Two equal rooms joined by one door

The hard box 0 < x < 20, 0 < y < 9 has a thin hard wall at x = 10, open for 0 < y < 8. Bound the lowest levels of the continuum −∇².

Bounds, including those on the lowest level's shift, are rounded outwards (lower ones down, upper ones up). Gaps and the shift come from the printed numbers.

Without the wall, the first levels are 481π²/32400 = 0.1465 and 181π²/8100 = 0.220543. With the door shut, the first is 181π²/8100 = 0.220543. At energy E, the mode sin qy with q = mπ/9 has κ = √(q² − E), and with unit value at the wall and zero at both ends, its slope drops there by D = 2κ coth 10κ.

Weinstein's method lowers the levels by relaxing ψ = 0 on the wall to the single condition ∫gψ dy = 0. Take g = 6 on (8, 8.25) and 1 on (8.25, 9), so that G = ∫g sin qy dy = [6 cos(8q) − 5 cos(33q/4) − cos(9q)]/q. At E = 0.15:

m | κ | D | G | G²/D ≤
1 | 0.1677887i | −0.036075 | 0.54853 | −8.340
2 | 0.58085 | 1.1617 | −1.0512 | 0.952
3 | 0.9729 | 1.946 | 1.466 | 1.105
4 | 1.3415 | 2.683 | −1.7605 | 1.156
5 | 1.702 | 3.404 | 1.9114 | 1.074
6 | 2.0583 | 4.117 | −1.910 | 0.887
7 | 2.4126 | 4.825 | 1.761 | 0.643
8 | 2.7655 | 5.531 | −1.482 | 0.398
9 | 3.1176 | 6.235 | 1.103 | 0.196
10 | 3.469 | 6.938 | −0.6612 | 0.064

The later terms add at most 1.195, for a total of at most −0.67. A negative total means that the constraint removes the one level below E, so λ₁ ≥ 0.15. From above, let ψ solve −∇²ψ = Eψ in each room. Across the door it is piecewise linear, with 0 at the ends and 3 at 4 and 1 at 7.5. Its transform is F = [37/28 sin(4q) + 10/7 sin(15q/2) − 2 sin(8q)]/q². At E = 0.154:

m | κ | D | F | F²D ≤
1 | 0.179313i | −0.08107 | 10.9285 | −9.682
2 | 0.5774 | 1.155 | 1.0266 | 1.218
3 | 0.9709 | 1.9418 | −1.3203 | 3.385
4 | 1.340 | 2.680 | −0.060 | 0.010
5 | 1.7006 | 3.401 | −0.133 | 0.061
6 | 2.0573 | 4.115 | 0.6558 | 1.770
7 | 2.4117 | 4.823 | −0.4107 | 0.814
8 | 2.765 | 5.530 | 0.079 | 0.035
9 | 3.117 | 6.234 | −0.1447 | 0.131
10 | 3.4685 | 6.937 | 0.152 | 0.161

The later terms add at most 1.113, for a total of at most −0.984. This has the sign of ∫|∇ψ|² − Eψ², so λ₁ ≤ 0.154. With several functions of each kind the sums become matrices, whose negative eigenvalues count the levels. The first row below starts afresh, with a constant g on each piece of wall and a single hat function in each door, and later rows subdivide these, most finely near the wall's tips. Levels that the first row already fixes to within 0.05% are left out.

functions g, ψ | λ₁ | λ₃ | λ₅ | λ₁'s gap/shift | time
1, 1 | 0.1494 to 0.1575 | 0.3466 to 0.3538 | 0.522 to 0.586 | 12% | 0.1 s
3, 3 | 0.1503 to 0.1530 | 0.3474 to 0.3503 | 0.525 to 0.564 | 3.9% | 0.1 s
6, 7 | 0.15049 to 0.15088 | 0.3476 to 0.3481 | 0.5256 to 0.5293 | 0.56% | 0.1 s
13, 15 | 0.150546 to 0.150591 | 0.3476 to 0.3478 | 0.5257 to 0.5263 | 0.064% | 0.2 s

The shift of λ₁ from the shut room is 0.06995 to 0.07000, and the table divides by the first. This shift is also the splitting from the lowest odd state, since that ignores the door.